Casimir bounds for a Heisenberg magnet in a field on a graph of five sites and six bonds

Site i has spin sᵢ and spin vector Sᵢ (ħ = 1). Enclose the lowest eigenvalue E₀ of
  H = S₁·S₂ + S₁·S₃ + 2S₂·S₃ + S₂·S₄ + S₃·S₄ + S₃·S₅ − 5Σᵢ Sᵢᶻ, with all spins 1

Bounds are rounded outwards (lower ones down, upper ones up). Percentages come from the rounded numbers as printed.

Giving each term its own lowest eigenvalue, E₀ ≥ −39. Larger blocks can do better, and the addition of angular momenta solves some of them.

If the spins of two groups of sites add up to p ≥ q, the scalar product of their spin vectors is at least −q(p + 1). Two groups of sites whose spins add up to p and q have, at total spin S, a scalar product of at least [S(S+1) − p(p+1) − q(q+1)]/2. When a block's field μ equals one of its allowed values of S, S(S+1)/2 − μS is least there. Allowing single bonds to take shares of the field, write H as the sum of the left sides in
  2(−S₁ᶻ) ≥ −2
  2(−S₄ᶻ) ≥ −2
  3(−S₅ᶻ) ≥ −3
  S₁·S₂ − 2(S₁ + S₂)ᶻ ≥ (6 − 2·2)/2 − 4 = −3
  S₁·S₃ − (S₁ + S₃)ᶻ ≥ (2 − 2·2)/2 − 1 = −2
  S₂·S₃ ≥ −1·2 = −2
  S₂·S₃ − (S₂ + S₃)ᶻ ≥ −2
  S₂·S₄ − 2(S₂ + S₄)ᶻ ≥ −3
  S₃·S₄ − (S₃ + S₄)ᶻ ≥ −2
  S₃·S₅ − 2(S₃ + S₅)ᶻ ≥ −3
The shared terms add up: −2 − 1·2 − 1 = −5 for S₁ᶻ, S₄ᶻ; −3 − 1·2 = −5 for S₅ᶻ; −1·2 − 1 − 1·2 = −5 for S₂ᶻ; −1 − 1 − 1 − 1·2 = −5 for S₃ᶻ; 1 + 1 = 2 for S₂·S₃. So E₀ ≥ −24.

Allowing stars (a site with some of its neighbours), write H as the sum of the left sides in
  (9/4)(−S₅ᶻ) ≥ −9/4
  (5/4)[S₂·S₃ − (S₂ + S₃)ᶻ] ≥ (5/4)[(2 − 2·2)/2 − 1] = −5/2
  (3/4)[S₂·(S₁ + S₄) − 2(S₁ + S₂ + S₄)ᶻ] ≥ (3/4)[(6 − 2 − 6)/2 − 4] = −15/4
  (1/4)[S₂·(S₁ + S₄) − 3(S₁ + S₂ + S₄)ᶻ] ≥ (1/4)[(12 − 2 − 6)/2 − 9] = −7/4
  (1/4)[S₃·(S₁ + S₂) − 2(S₁ + S₂ + S₃)ᶻ] ≥ (1/4)[(6 − 2 − 6)/2 − 4] = −5/4
  (1/4)[S₃·(S₂ + S₄) − 2(S₂ + S₃ + S₄)ᶻ] ≥ −5/4
  (1/4)[S₃·(S₂ + S₅) − 2(S₂ + S₃ + S₅)ᶻ] ≥ −5/4
  (3/4)[S₃·(S₁ + S₄ + S₅) − 3(S₁ + S₃ + S₄ + S₅)ᶻ] ≥ (3/4)[(12 − 2 − 12)/2 − 9] = −15/2
Here −9/4 − (1/4)·2 − (3/4)·3 = −5 for S₅ᶻ; 5/4 + 1/4 + 1/4 + 1/4 = 2 for S₂·S₃; −5/4 − (3/4)·2 − (1/4)·3 − (1/4)·2 − (1/4)·2 − (1/4)·2 = −5 for S₂ᶻ; −5/4 − (1/4)·2 − (1/4)·2 − (1/4)·2 − (3/4)·3 = −5 for S₃ᶻ; 3/4 + 1/4 = 1 for S₁·S₂, S₂·S₄; −(3/4)·2 − (1/4)·3 − (1/4)·2 − (3/4)·3 = −5 for S₁ᶻ, S₄ᶻ; 1/4 + 3/4 = 1 for S₁·S₃, S₃·S₄, S₃·S₅. So E₀ ≥ −43/2 = −21.5.

Over all pairs of a group with total spin S, Σ Sᵢ·Sⱼ = [S(S+1) − Σ sᵢ(sᵢ+1)]/2. Allowing fully connected groups, write H as the sum of the left sides in
  (5/3)(−S₁ᶻ) ≥ −5/3
  (5/3)(−S₄ᶻ) ≥ −5/3
  (8/3)(−S₅ᶻ) ≥ −8/3
  (1/3)[S₂·(S₁ + S₄) − 3(S₁ + S₂ + S₄)ᶻ] ≥ (1/3)[(12 − 2 − 6)/2 − 9] = −7/3
  (2/3)[S₃·(S₂ + S₅) − 2(S₂ + S₃ + S₅)ᶻ] ≥ (2/3)[(6 − 2 − 6)/2 − 4] = −10/3
  (1/3)[S₃·(S₁ + S₄ + S₅) − 3(S₁ + S₃ + S₄ + S₅)ᶻ] ≥ (1/3)[(12 − 2 − 12)/2 − 9] = −10/3
  (2/3)[S₁·S₂ + S₁·S₃ + S₂·S₃ − 2(S₁ + S₂ + S₃)ᶻ] ≥ (2/3)[(6 − 3·2)/2 − 4] = −8/3
  (2/3)[S₂·S₃ + S₂·S₄ + S₃·S₄ − 2(S₂ + S₃ + S₄)ᶻ] ≥ −8/3
Here −5/3 − (1/3)·3 − (1/3)·3 − (2/3)·2 = −5 for S₁ᶻ, S₄ᶻ; −8/3 − (2/3)·2 − (1/3)·3 = −5 for S₅ᶻ; 1/3 + 2/3 = 1 for S₁·S₂, S₂·S₄, S₁·S₃, S₃·S₄; −(1/3)·3 − (2/3)·2 − (2/3)·2 − (2/3)·2 = −5 for S₂ᶻ; 2/3 + 2/3 + 2/3 = 2 for S₂·S₃; 2/3 + 1/3 = 1 for S₃·S₅; −(2/3)·2 − (1/3)·3 − (2/3)·2 − (2/3)·2 = −5 for S₃ᶻ. So E₀ ≥ −61/3 ≥ −20.3334. Allowing bipartite blocks (two groups with every bond between them) gains nothing.

For an upper bound, take the state with
  S₃ and S₂ coupled to spin 1 up, with scalar product −1 and ⟨S₂ᶻ⟩ = ⟨S₃ᶻ⟩ = 1/2
  S₁ᶻ = S₄ᶻ = S₅ᶻ = 1
The moments follow from a rule: if spins p and q are coupled to total spin S with Sᶻ = S, the first has the mean z component [S(S+1) + p(p+1) − q(q+1)]/(2S + 2). A bond between separate factors of the state gives ⟨Sᵢᶻ⟩⟨Sⱼᶻ⟩. This gives ⟨H⟩ = 1/2 + 1/2 + 2·(−1) + 1/2 + 1/2 + 1/2 − 5·4 = −39/2 = −19.5.

Hence −20.3334 ≤ E₀ ≤ −19.5, a gap of 4.3% of the trial energy's depth below the spectrum's mean (at 0). Numerically (uncertified) E₀ ≈ −19.6940, so the lower bound has 77% of the slack.